Ising triangular-lattice fragment of five spins with a uniform cavity mode

With Pauli matrices X, Y, Z, and no cut-off on the quanta, whose energy is the unit,
H = h + a†a + gV(a + a†), g = 0.5,
h = 0.5(X₁ + X₂ + X₃ + X₄ + X₅) + Z₁Z₂ + Z₂Z₃ + Z₂Z₄ + Z₂Z₅ + Z₃Z₄ + Z₄Z₅,
V = Z₁ + Z₂ + Z₃ + Z₄ + Z₅.
Enclose the lowest energy E.

Bounds are rounded outwards (lower ones down, upper ones up). Gaps come from the printed numbers.

h has the lowest level −4.485. With |A|² = A†A, dropping |a + gV|² leaves h − 0.25V² ≥ −5.167, where
V² = 5 + 2(Z₁Z₂ + Z₁Z₃ + Z₁Z₄ + Z₁Z₅ + Z₂Z₃ + Z₂Z₄ + Z₂Z₅ + Z₃Z₄ + Z₃Z₅ + Z₄Z₅).
The bound ignores the commutators
C = [h, V] = −i(Y₁ + Y₂ + Y₃ + Y₄ + Y₅),
D = [V, C] = −2(X₁ + X₂ + X₃ + X₄ + X₅),
C†C = 5 + 2(Y₁Y₂ + Y₁Y₃ + Y₁Y₄ + Y₁Y₅ + Y₂Y₃ + Y₂Y₄ + Y₂Y₅ + Y₃Y₄ + Y₃Y₅ + Y₄Y₅).

Eigenstates have ⟨[H, Va]⟩ = ⟨(C − V)a − gV²⟩ = 0. Adding cg times this and its adjoint turns the square into |a + g(1 − c)V − gcC|², and leaves h − g²[(1 + c²)V² − c(1 − c)D + c²C†C]. Its lowest level, a lower bound on E for any c, is at least −5.108 at c = 0.05, −5.071 at 0.1, −5.056 at 0.15, −5.061 at 0.2 and −5.088 at 0.25 (near the best of eleven values tried, 10 ms in all). For c = 0.15 the operator is
h − 0.255625V² + 0.031875D − 0.005625C†C = −1.30625 + 0.43625(X₁ + X₂ + X₃ + X₄ + X₅) − 0.01125(Y₁Y₂ + Y₁Y₃ + Y₁Y₄ + Y₁Y₅ + Y₂Y₃ + Y₂Y₄ + Y₂Y₅ + Y₃Y₄ + Y₃Y₅ + Y₄Y₅) + 0.48875(Z₁Z₂ + Z₂Z₃ + Z₂Z₄ + Z₂Z₅ + Z₃Z₄ + Z₄Z₅) − 0.51125(Z₁Z₃ + Z₁Z₄ + Z₁Z₅ + Z₃Z₅).

The adiabatic bound works with the coordinate q = (a + a†)/2 instead. The zero-point energy of an oscillator of frequency κ gives a†a ≥ (1 − κ²)q² − (1 − κ)/2, and what is left can be minimized at each q. The lowest level of h + qV is concave in q, so it lies above its chords, and its slope is at most 5 in size. At q = 0, ±0.4, …, ±3.2 it is at least −4.485, −4.885, −5.439, −6.23, −7.241, −8.355, −9.515, −10.704, −11.928. With κ = 0.2 the worst piece is −3.857 − 1.9775q + 0.96q² − 0.4, at q ≈ 1.030, so E ≥ −5.276. A finer and wider grid gives −5.249 at κ = 0.2, and a coherent state at q = 0.9 gives E ≤ −4.800.

Ritz gives −4.729 with 1 quantum, −4.828 with 2, −4.915 with 4 and −4.94294 with 8. From below, E ≥ x if every 32×32 pivot Fₙ = h + n − x − (n + 1)g²VFₙ₊₁⁻¹V is positive, where a completed square shows Fₙ ≥ n/2 for large n. With that and Ritz at 33 quanta, E is in [−4.9432478, −4.9432477] (70 ms). Relative to the shift from h's level (≈ 0.458) the gaps are 49% (square), 25% (commutator) and 67% (adiabatic).

uncertified means | h | V² | D | C†C
lowest level at c = 0 | −3.97 | 4.80 | 5.57 | 5.47
at c = 0.15 | −3.91 | 4.98 | 5.04 | 5.44
Ritz state, with ⟨a†a⟩ ≈ 0.92 | −3.86 | 4.74 | 4.34 | 6.11

As g varies, with the lower bounds on the left:
g | square | commutator (c) | adiabatic (κ) | E | coherent state
0.125 | −4.512 | −4.506 (0.15) | −4.588 (0.88) | [−4.502, −4.501] | −4.484
0.25 | −4.597 | −4.573 (0.15) | −4.738 (0.7) | [−4.557, −4.556] | −4.520
0.375 | −4.774 | −4.712 (0.2) | −4.924 (0.55) | [−4.668, −4.667] | −4.609
0.5 | −5.167 | −5.056 (0.15) | −5.249 (0.2) | [−4.944, −4.943] | −4.800
0.75 | −8.501 | −8.453 (0.05) | −8.784 (0) | [−8.312, −8.311] | −8.278
1 | −19.116 | −19.110 (0.01) | −19.584 (0) | [−19.086, −19.085] | −19.083